Lower bounds from smaller clusters, for charges (+3, +3, −2, −2, −2) of masses (3, 1, 1, 1, 1)

Five point charges move in continuous three-dimensional space, with H = Σ pᵢ²/2mᵢ + Σᵢ<ⱼ qᵢqⱼ/rᵢⱼ and ħ = 1. Particles 1 to 5 have charges +3, +3, −2, −2, −2 and masses 3, 1, 1, 1, 1. E is the bottom of the spectrum, at zero total momentum. No exclusion principle is imposed, as if identical particles were bosons or all had different internal states. Labels such as 13 name groups of particles. Bound E by splitting H.

Bounds are rounded outwards (lower ones down, upper ones up). Gaps, and percentages of them, come from the printed numbers.

If H is split into pieces, E is at least the sum of their ground energies. An attraction −g/r with kinetic energy νk²/2, where the momentum k is conjugate to the separation, has the ground energy −g²/(2ν). An isolated pair has ν = 1/mᵢ + 1/mⱼ:
attracting pairs | g | ν | energy alone
13, 14, 15 | 6 | 4/3 | −13.5
23, 24, 25 | 6 | 2 | −9

Drop the repulsions (12, 34, 35, 45) and divide each particle's kinetic energy equally among its attractions. Rounded down, the pairs get ν₁₃ = ν₁₄ = ν₁₅ = 11/18; ν₂₃ = ν₂₄ = ν₂₅ = 5/6, so E ≥ −½[3 × 36/(11/18) + 3 × 36/(5/6)] ≥ −153.164. Better, particle 1 gives 1/3 to 13, 1/3 to 14 and 1/3 to 15; 2 gives 1/3 to 23, 1/3 to 24 and 1/3 to 25; 3 gives 0.61 to 13 and 0.39 to 23; 4 gives 0.61 to 14 and 0.39 to 24; 5 gives 0.61 to 15 and 0.39 to 25. Then ν₁₃ = ν₁₄ = ν₁₅ = 0.7211; ν₂₃ = ν₂₄ = ν₂₅ = 0.7233, and E ≥ −½[3 × 36/0.7211 + 3 × 36/0.7233] ≥ −149.544.

At zero total momentum p₁ can be eliminated, and any combination Σcₙpₙ with cⱼ − cᵢ = 1 (and c₁ = 0) is conjugate to the separation of i and j. A semidefinite program picks
k₁₃ = 0.354p₂ + p₃ + 0.204p₄ + 0.204p₅, ν₁₃ = 0.972
k₁₄ = 0.354p₂ + 0.204p₃ + p₄ + 0.204p₅, ν₁₄ = 0.972
k₁₅ = 0.354p₂ + 0.204p₃ + 0.204p₄ + p₅, ν₁₅ = 0.972
k₂₃ = −0.531p₂ + 0.469p₃ − 0.109p₄ − 0.109p₅, ν₂₃ = 1.141
k₂₄ = −0.531p₂ − 0.109p₃ + 0.469p₄ − 0.109p₅, ν₂₄ = 1.141
k₂₅ = −0.531p₂ − 0.109p₃ − 0.109p₄ + 0.469p₅, ν₂₅ = 1.141
To three decimals, Σνk² is 1.331p₂² + 1.331p₃² + 1.331p₄² + 1.331p₅² + 0.665p₂·p₃ + 0.665p₂·p₄ + 0.665p₂·p₅ + 0.668p₃·p₄ + 0.668p₃·p₅ + 0.668p₄·p₅, and twice the kinetic energy is 1.333p₂² + 1.333p₃² + 1.333p₄² + 1.333p₅² + 0.667p₂·p₃ + 0.667p₂·p₄ + 0.667p₂·p₅ + 0.667p₃·p₄ + 0.667p₃·p₅ + 0.667p₄·p₅. Unrounded, the latter minus the former is positive semidefinite. So E ≥ −½[3 × 36/0.972 + 3 × 36/1.141] ≥ −102.883.

A triple can also keep part of a repulsion. Each takes a positive part of the kinetic form, which fixes its three ν (rounded here, with their shares of the isolated values; the rest of each is spent in triples that lack that pair). Its energy is at least inf (hφ)/φ for its Hamiltonian h and any φ > 0 (Barta). Here log φ is a polynomial of 255 terms in compactified distances, and Bernstein expansions verify the infimum. With optimized shares:
134 (and likewise 135, 145): potential −1.83/r₁₃ − 1.83/r₁₄ + 2.04/r₃₄, with ν₁₃ = 0.3518 (26%), ν₁₄ = 0.3518 (26%), ν₃₄ = 0.1386 (6.9%). Its pair 13 alone would have −4.760, and the triple is above −4.8161.
234 (and likewise 235, 245): potential −1.62/r₂₃ − 1.62/r₂₄ + 1.96/r₃₄, with ν₂₃ = 0.4344 (22%), ν₂₄ = 0.4344 (22%), ν₃₄ = 0.0045 (0.23%). Its pair 23 alone would have −3.021, and the triple is above −3.0380.
123 (and likewise 124, 125): potential −2.34/r₁₃ − 2.76/r₂₃ + 3/r₁₂, with ν₁₃ = 0.5568 (42%), ν₂₃ = 0.7458 (37%), ν₁₂ = 0.0267 (2.0%). Its pair 23 alone would have −5.107, and the triple is above −5.1323.
So E ≥ −3 × 4.8161 − 3 × 3.0380 − 3 × 5.1323 ≥ −38.960.

From above, 300 correlated Gaussians give E ≤ −29.524, in ball arithmetic. Relative to that energy:
pieces | E ≥ | gap | seconds
pairs, equal shares | −153.164 | 419% | –
pairs, tuned shares | −149.544 | 407% | –
pairs, mixed momenta | −102.883 | 248% | 0.03
triples | −38.960 | 32% | 80
Thus −38.960 ≤ E ≤ −29.524, from the row for triples. Triples close 87% of the gap that pairs leave.

The rest is uncertified. The triples' own trial energies add up to −38.664, so up to about 3.1% of their gap comes from bounding them, and the rest from the splitting. With the repulsions dropped, the best triples would give about −99.0. In the Gaussian state the repulsion is 15.8 (12) and 21.8 (34, 35, 45), or 51% of the pairs' gap of 73.359. Each triple's mean in that state exceeds its bound. The last column is the loss, relative to |E|, of the best splitting without that triple and its copies.
triple | mean | excess, over all copies | loss without it
134 (×3) | −3.9031 | 2.7390 | 42%
234 (×3) | −1.6874 | 4.0518 | 32%
123 (×3) | −4.2510 | 2.6439 | 73%

The relaxations' optimal ⟨1/r⟩, beside the Gaussian state's:
pairs | coupling | pairs' optimum | triples' optimum | Gaussians
12 | +9 | dropped | 1.4 | 1.76
13, 14, 15 | −6 | 6.17 | 3.2 | 3.07
23, 24, 25 | −6 | 5.26 | 2.5 | 2.31
34, 35, 45 | +4 | dropped | 1.0 | 1.82